A particle in a wavy disc with the harmonics 2 and 4

A hard wall follows (0.6ρ cos t, ρ sin t), with ρ = 1 + 0.2 cos 2t − 0.05 cos 4t. Bound the lowest eigenvalue λ of the continuum −∇² inside.

Bounds, including those on the sums u and v, are rounded outwards (lower ones down, upper ones up). Percentages come from the printed bounds.

The area is 0.61275π, so Faber–Krahn gives λ ≥ 9.438. In polar coordinates, these two sums solve −∇²ψ = k²ψ exactly, for k = 3.08 and 3.18:

u = J₀(3.08r) − 0.28 J₂(3.08r) cos 2θ − 1.1 J₄(3.08r) cos 4θ + 6.3 J₆(3.08r) cos 6θ − 120 J₈(3.08r) cos 8θ
v = J₀(3.18r) − 0.19 J₂(3.18r) cos 2θ − 1.2 J₄(3.18r) cos 4θ + 5.6 J₆(3.18r) cos 6θ − 87 J₈(3.18r) cos 8θ

Along the part of the wall that symmetry doesn't repeat, with each term rounded to three decimals and left out if that gives zero:

t | r, θ | u on the wall | v on the wall
0° | 0.690, 0.0° | 0.152 − 0.106 − 0.046 + 0.011 − 0.004 = 0.007 | 0.114 − 0.075 − 0.057 + 0.011 − 0.004 = −0.011
7.5° | 0.700, 12.4° | 0.134 − 0.098 − 0.032 + 0.003 + 0.001 = 0.008 | 0.095 − 0.069 − 0.039 + 0.003 + 0.001 = −0.009
15° | 0.729, 24.1° | 0.086 − 0.075 + 0.006 − 0.012 + 0.006 = 0.011 | 0.046 − 0.053 + 0.007 − 0.013 + 0.006 = −0.007
22.5° | 0.769, 34.6° | 0.019 − 0.042 + 0.051 − 0.017 − 0.001 = 0.010 | −0.021 − 0.030 + 0.062 − 0.019 − 0.001 = −0.009
30° | 0.811, 43.9° | −0.048 − 0.005 + 0.081 − 0.003 − 0.015 = 0.010 | −0.087 − 0.003 + 0.098 − 0.003 − 0.014 = −0.009
37.5° | 0.846, 52.0° | −0.100 + 0.031 + 0.082 + 0.022 − 0.011 = 0.024 | −0.138 + 0.021 + 0.100 + 0.024 − 0.011 = −0.004
45° | 0.866, 59.0° | −0.128 + 0.061 + 0.056 + 0.038 + 0.009 = 0.036 | −0.166 + 0.042 + 0.068 + 0.040 + 0.009 = −0.007
52.5° | 0.866, 65.3° | −0.128 + 0.085 + 0.016 + 0.032 + 0.023 = 0.028 | −0.166 + 0.059 + 0.019 + 0.034 + 0.021 = −0.033
60° | 0.848, 70.9° | −0.102 + 0.101 − 0.022 + 0.014 + 0.018 = 0.009 | −0.141 + 0.070 − 0.027 + 0.015 + 0.017 = −0.066
67.5° | 0.817, 76.0° | −0.057 + 0.111 − 0.047 − 0.003 + 0.006 = 0.010 | −0.096 + 0.077 − 0.057 − 0.003 + 0.005 = −0.074
75° | 0.784, 80.9° | −0.006 + 0.115 − 0.058 − 0.013 − 0.003 = 0.035 | −0.046 + 0.080 − 0.071 − 0.013 − 0.003 = −0.053
82.5° | 0.759, 85.5° | 0.035 + 0.116 − 0.062 − 0.016 − 0.007 = 0.066 | −0.005 + 0.081 − 0.075 − 0.017 − 0.007 = −0.023
90° | 0.750, 90.0° | 0.050 + 0.116 − 0.062 − 0.017 − 0.008 = 0.079 | 0.010 + 0.081 − 0.076 − 0.018 − 0.008 = −0.011

A fine grid with a bound on the second derivative proves u ≥ 0.0059 and v ≤ −0.0031 on the whole wall. As v(0) = 1, a nodal domain of v lies inside, so λ ≤ 3.18² = 10.1124. If u were negative somewhere inside, that nodal domain would have the level 3.08², and so by Faber–Krahn an area of at least 0.6096π. For r ≤ 0.1, |Jₘ(x)| ≤ (x/2)ᵐ/m! gives u ≥ J₀(0.308) − 0.004 > 0. The remaining area 0.60275π is too small. So u is positive, and by Barta λ ≥ 3.08² = 9.4864. Linear programs for the coefficients, which must leave a margin for the gaps in the grid, give:

highest order | lower | upper | gap/upper | time
0 | 7.6 | 12.2 | 38% | 0.2 s
2 | 8.6 | 11.3 | 24% | 0.2 s
4 | 9.28 | 10.29 | 9.8% | 0.3 s
8 | 9.59 | 10.02 | 4.3% | 0.4 s
14 | 9.72 | 9.90 | 1.8% | 0.5 s
22 | 9.778 | 9.842 | 0.65% | 0.8 s
34 | 9.797 | 9.823 | 0.26% | 1.3 s

The best lower bound, 9.797, beats Faber–Krahn by 3.8%.